Two electrons in an oblate quantum dot

Two electrons in a trap with frequencies 1, 1 and 1.5 have the relative Hamiltonian H = p² + ¼[x² + y² + 2.25z²] + λ/r on ℝ³, in oscillator units, with λ = 4. E₁ ≤ E₂ ≤ … are its singlet levels that are even in z, with angular momentum 2 about that axis.

Bounds, including ρ, are rounded outwards (lower ones down, upper ones up). Gaps come from the printed numbers.

At λ = 0, the levels 1.5(i + ½) + (j + 1), with i even and j = 2, 4, …, begin with 3.75 at (0, 2), 5.75 at (0, 4), 6.75 at (2, 2), 7.75 at (0, 6) and 8.75 at (2, 4). The tangent 4/r ≥ 6/2.85 − 2r²/2.85³ takes 0.34559 off each squared trap frequency, leaving modes 1.3800 and 0.8090. So E₁ ≥ 5.222 from 2.1053 + 0.5 × 1.3800 + 3 × 0.8090 and E₂ ≥ 6.840 from 2.1053 + 0.5 × 1.3800 + 5 × 0.8090.

Trial functions are rᵏ Y(l, m = 2) exp(−0.3r²), with θ the angle from the z axis and |l| ≤ k ≤ D. H sends rᵏ to [l(l + 1) − k(k + 1)]rᵏ⁻² + λrᵏ⁻¹ + (1.2k + 1.8)rᵏ + (−0.11 + 0.3125 cos²θ)rᵏ⁺², and between l = 2, 4 and 6, cos²θ has diagonal 1/7, 31/77, 5/11 and couplings √(4/147) and √(224/4719).

Levels rise with λ, and if Eₙ₊₁ ≥ ρ, a state with mean η < ρ and variance σ² proves Eₙ ≥ η − σ²/(ρ − η). So start from E₅ ≥ 8.75, and raise λ while the Ritz value of E₄ (D = 28) stays under that.
λ | Ritz values just below η | η − σ²/(ρ − η) | from here on
2.6 | 4.84, 6.75, 7.67 | 8.67903 − (3.35×10⁻¹⁷)/(8.75 − 8.67903) | E₄ ≥ 8.679

At λ = 4, take ρ = 8.679. On the lowest three Ritz vectors, each negative eigenvalue μ of H − ρ against (H − ρ)² gives one of Lehmann's lower bounds ρ + 1/μ, from E₃ down. E₁'s gap is relative to its Coulomb shift 1.63.
D | functions | E₃ | E₂ | E₁ | σ² for E₁ | gap | time
4 | 4 | [7.00, 8.34] | [6.79, 7.55] | [5.371, 5.398] | 0.054 | 1.7% | 6 ms
6 | 9 | [8.03, 8.16] | [7.205, 7.277] | [5.38442, 5.38517] | 0.0023 | 0.046% | 7 ms
8 | 16 | [8.1335, 8.1426] | [7.2536, 7.2579] | [5.384809, 5.384831] | 6.8×10⁻⁵ | 0.0013% | 10 ms
12 | 36 | [8.141770, 8.141786] | [7.2569961, 7.2570012] | [5.384822521, 5.384822532] | 3.4×10⁻⁸ | 6.7×10⁻⁷% | 20 ms
For E₁ alone, ρ = 6.840 would have served too. E₁'s trial state has weights 0.9693, 0.0299, 0.0008 in l = 2, 4, 6, and under 0.0001 in each other l.